A nuclear rotor with two frozen quasiparticles at spin 17: bounds from sums of squares

A rigid core with rotational constants a_k = 4, 4, 1 carries a fixed angular momentum j = (9/2, 0, 11/2). Its energy is Σ a_k (S_k − j_k)², less the constant 111.25. On the 35 states of S = 17, with [S_x, S_y] = iS_z,
H = 4 S_x² + 4 S_y² + S_z² − 36 S_x − 11 S_z.
Bound the lowest eigenvalue E.

Bounds are rounded outwards (lower ones down, upper ones up). Gaps and percentages come from the printed numbers, unless stated otherwise.

A coherent state along the unit vector n has ⟨S_x²⟩ = 280.5 n_x² + 8.5, so ⟨H⟩ = 1122 n_x² + 1122 n_y² + 280.5 n_z² − 612 n_x − 187 n_z + 76.5. At n = (0.325, 0, √0.894375), E ≤ 70.1350. At the unrounded minimum the curvatures of ⟨H⟩/S are 100.150 and 110.633, so harmonic fluctuations would lower its 70.13476 by (√110.633 − √100.150)²/4, to 70.06955 (uncertified). With m the projection on the unrounded best n, the states m = 16 and 15 lie 105 and 206 above m = 17, and |⟨17|H|15⟩| ≈ 3.76. Mixing m ≥ 15 gives E ≤ 70.06583 and m ≥ 13 gives E ≤ 70.06534.

Berezin–Lieb. H is an integral over coherent-state projectors, which resolve the identity, of a function found by S_x → 18 n_x and S_x² → 18·18.5 n_x² − 9. So E is at least that function's minimum on the sphere. The function is 1332 n_x² + 1332 n_y² + 333 n_z² − 648 n_x − 198 n_z − 81. Adding −229.437 (n² − 1) and completing squares, E ≥ −81 + 229.437 − 324²/1102.563 − 99²/103.563 ≥ −41.4120.

Real squares. Adding −0.67 times the Casimir S_x² + S_y² + S_z² = 306 gives H − 205.02 = 3.33 S_x² + 3.33 S_y² + 0.33 S_z² − 36 S_x − 11 S_z. Completing each square, E ≥ 205.02 − 18²/3.33 − 5.5²/0.33 ≥ 16.0560. Equality would need the sharp values S_x ≈ 5.41, S_y = 0 and S_z ≈ 16.7, against ΔS_x ΔS_y ≥ |⟨S_z⟩|/2 ≈ 8.35.

Complex squares are positive too, and bring in the commutators:
A = 3.2418 S_x + 3.22753 iS_y − 17.95851, A†A = 10.50926724 S_x² + 10.4169499009 S_y² − 116.435795436 S_x − 10.463006754 S_z + 322.5080814201,
B = 0.2418 S_z − 0.08298 iS_y − 3.886235, B†B = 0.0068856804 S_y² + 0.05846724 S_z² − 0.020064564 S_x − 1.879383246 S_z + 15.102822475225.
With −0.7582 times the Casimir,
H − 232.0092 = 3.2418 S_x² + 3.2418 S_y² + 0.2418 S_z² − 36 S_x − 11 S_z = A†A/3.2418 + B†B/0.2418 + r S_y² − 17.95851²/3.2418 − 3.886235²/0.2418,
where r = 3.2418 − 3.22753²/3.2418 − 0.08298²/0.2418 ≈ 4.3×10⁻⁷ > 0. So E ≥ 232.0092 − 17.95851²/3.2418 − 3.886235²/0.2418 ≥ 70.06496.

Diagonalization gives E ≤ 70.065336, which is about 0.0694 below the best coherent state's 70.13476. Gaps are shares of that 0.0694. The ground state's unrounded moments give ⟨A†A/3.2418⟩ ≈ 5.9×10⁻⁶, ⟨B†B/0.2418⟩ ≈ 0.00037 and ⟨r S_y²⟩ ≈ 3.4×10⁻⁶. The harmonic estimate is too high by 6.1%. The best sums of squares of polynomials of degree d in the spin give these bounds, beside the (uncertified) moments of their dual solutions. Each row has its own certificate, which isn't printed, so d = 1 can beat the rounded squares above.
d | operators | E ≥ | gap | ⟨S_x²⟩ | ⟨S_y²⟩ | ⟨S_z²⟩ | ⟨S_x⟩ | ⟨S_z⟩ | time
1 | 4 | 70.064964 | 0.54% | 38.69 | 8.07 | 259.24 | 5.54 | 16.07 | 20 ms
2 | 9 | 70.065335 | 0.0014% | 38.69 | 8.07 | 259.24 | 5.54 | 16.07 | 50 ms
exact | – | 70.065335 | – | 38.69 | 8.07 | 259.24 | 5.54 | 16.07 | –

For other spins, with the linear terms multiplied by S/17, the energy, that scale and each method's gap are below. The row S = 17 uses the figures above, and the others unrounded ones.
S | E ≤ | scale | Berezin–Lieb | real squares | d = 1 | d = 2
4 | 15.5592 | 0.0270 | 105702% | 46589% | 5620% | 0.88%
17/2 | 33.8000 | 0.0401 | 142737% | 67110% | 0.72% | ≤0.01%
17 | 70.0654 | 0.0694 | 160630% | 77823% | 0.54% | 0.0014%
34 | 149.7384 | 0.130 | 169789% | 83533% | 0.31% | ≤0.01%
68 | 337.6686 | 0.250 | 174477% | 86510% | 0.16% | ≤0.01%